A particle in a polyomino of 18 squares

· · · · A ·
· · · B C D
· E F G H ·
I J K L M ·
N O P Q R ·

A to R are unit squares. Bound the lowest eigenvalue λ of the continuum −∇² in the lettered region, with ψ = 0 on its walls. Then bound the probabilities of some well-occupied squares.

Bounds, including those on probabilities, are rounded outwards (lower ones down, upper ones up). Gaps and the probabilities' ranges come from the printed bounds.

Enlarging the region lowers λ, so the enclosing 6×5 box gives λ ≥ π²(1/36 + 1/25) ≥ 0.6689. Rounding it into a disc of the same area 18 also lowers it (Faber–Krahn), so λ ≥ 2.4048²π/18 ≥ 1.009. Along a wall-to-wall chord of length ℓ, the kinetic energy is at least π²/ℓ² per unit probability. Summed over the axis-parallel chords through a point, 1/ℓ² is 1/25 + 1/25 = 2/25 in M and R; 1/25 + 1/16 = 41/400 in H, L and Q; 1/16 + 1/16 = 1/8 in G; 1/25 + 1/9 = 34/225 in C, J, K, O and P; 1/16 + 1/9 = 25/144 in B, E and F; 1/25 + 1/4 = 29/100 in I and N; and no less in A and D. So λ ≥ 2π²/25 ≥ 0.7895.

The inscribed 4×3 rectangle EFGHJKLMOPQR gives λ ≤ 25π²/144 ≤ 1.714. A better trial state mixes the normalized ground states of three rectangles, each extended by zero: u₁ on EFGHJKLMOPQR (4×3, level 1.714), u₂ on IJKLMNOPQR (5×2, level 2.863) and u₃ on BCGHLMQR (2×4, level 3.085). Where they overlap, (∫uᵢuⱼ, ∫∇uᵢ·∇uⱼ) is (0.753, 1.13) for u₁u₂; (0.534, 0.660) for u₁u₃; (0.273, 0.277) for u₂u₃. These are rounded to the safe side, and ψ = 10u₁ + u₂ + 2u₃ has ∫ψ² ≥ 142.512 and ∫|∇ψ|² ≤ 236.711, so λ ≤ 1.661.

Hersch's method gives each shared edge its own number p, and adds p∫ψ² over that edge to the energy on one side and −p∫ψ² on the other, which changes nothing in total. Each square then separates into intervals with these Robin coefficients at their ends (∞ at walls), and λ is at least the lowest square's level. The table gives each interval's two coefficients and its ground state, with rounded constants and coordinates measured within the square, and adds up the exact levels, each rounded down.

square | x ends: ground state | y ends: ground state | level ≥
A | (∞, ∞): sin(πx) | (−2.92, ∞): sinh(2.90(1−y)) | 9.869 − 8.425 = 1.444
B | (∞, 0.26): sin(1.72x) | (−1.46, ∞): sinh(1.23(1−y)) | 2.961 − 1.514 = 1.447
C | (−0.26, 2.92): sin(0.987(1−x) + 0.33) | (−0.53, 2.92): sin(0.680(1−y) + 0.23) | 0.974 + 0.462 = 1.436
D | (−2.92, ∞): sinh(2.90(1−x)) | (∞, ∞): sin(πy) | −8.425 + 9.869 = 1.444
E | (∞, −0.56): sin(1.10x) | (−0.92, ∞): sin(0.486(1−y)) | 1.209 + 0.236 = 1.445
F | (0.56, −0.39): sinh(0.214x + 0.40) | (−0.45, ∞): sin(1.22(1−y)) | −0.046 + 1.479 = 1.433
G | (0.39, 0.58): cos(0.943x − 0.39) | (−0.28, 1.46): sin(0.740(1−y) + 0.47) | 0.889 + 0.547 = 1.436
H | (−0.58, ∞): sin(1.08(1−x)) | (−0.14, 0.53): cos(0.528y + 0.26) | 1.159 + 0.278 = 1.437
I | (∞, −1.56): sinh(1.37x) | (0.48, ∞): sin(1.83(1−y)) | −1.881 + 3.340 = 1.459
J | (1.56, −0.52): sin(0.412x + 0.26) | (0.53, 0.92): cos(1.13y − 0.44) | 0.169 + 1.266 = 1.435
K | (0.52, 0.01): cos(0.673x − 0.66) | (0.63, 0.45): cos(0.992y − 0.57) | 0.452 + 0.983 = 1.435
L | (−0.01, 0.75): cos(0.763x + 0.013) | (0.68, 0.28): cos(0.927y − 0.63) | 0.582 + 0.858 = 1.440
M | (−0.75, ∞): sin(0.845(1−x)) | (0.7, 0.14): cos(0.851y − 0.69) | 0.713 + 0.724 = 1.437
N | (∞, −0.99): sin(0.173x) | (∞, −0.48): sin(1.19y) | 0.029 + 1.407 = 1.436
O | (0.99, −0.4): sin(0.402x + 0.39) | (∞, −0.53): sin(1.13y) | 0.161 + 1.284 = 1.445
P | (0.4, 0.06): cos(0.647x − 0.55) | (∞, −0.63): sin(1.02y) | 0.418 + 1.031 = 1.449
Q | (−0.06, 0.79): cos(0.738x + 0.081) | (∞, −0.68): sin(0.949y) | 0.544 + 0.900 = 1.444
R | (−0.79, ∞): sin(0.777(1−x)) | (∞, −0.7): sin(0.921y) | 0.604 + 0.847 = 1.451

Hence λ ≥ 1.433, set by F. Subdividing tightens this. Each row below uses the optimal p on its grid for the lower bound, and Rayleigh–Ritz with piecewise biquadratic functions for the upper one. Graded parts grow as 1:3:5:… from both ends.

parts per side | numbers p | functions | lower | upper | gap/upper | time
1 | 25 | 51 | 1.439 | 1.509 | 4.6% | 9 ms
2 equal | 122 | 245 | 1.468 | 1.502 | 2.3% | 30 ms
4 equal | 532 | 1065 | 1.483 | 1.499 | 1.1% | 70 ms
8 equal | 2216 | 4433 | 1.4914 | 1.4979 | 0.43% | 0.3 s
8 graded | 2216 | 4433 | 1.4938 | 1.4974 | 0.24% | 0.2 s
16 graded | 9040 | 18081 | 1.49623 | 1.49723 | 0.067% | 1.7 s

The certificate's 1.433 closes 87% of the gap between Faber–Krahn's 1.009 and the upper bound 1.49723.

Add a potential ±v where the ground state has probability P. As a trial state it gives λ(±v) ≤ λ ± vP, so with λ ≤ 1.49723, Hersch's lower bounds on λ(+v) and λ(−v) confine P.

place | v | λ(+v) ≥ | λ(−v) ≥ | proved range of P | best trial state
K | 0.2 | 1.53800 | 1.45103 | 20.3% to 23.1% | 21.8%
L | 0.2 | 1.53672 | 1.45225 | 19.7% to 22.5% | 21.1%
G | 0.2 | 1.51759 | 1.47193 | 10.1% to 12.7% | 11.4%
J | 0.2 | 1.51073 | 1.47898 | 6.7% to 9.2% | 7.9%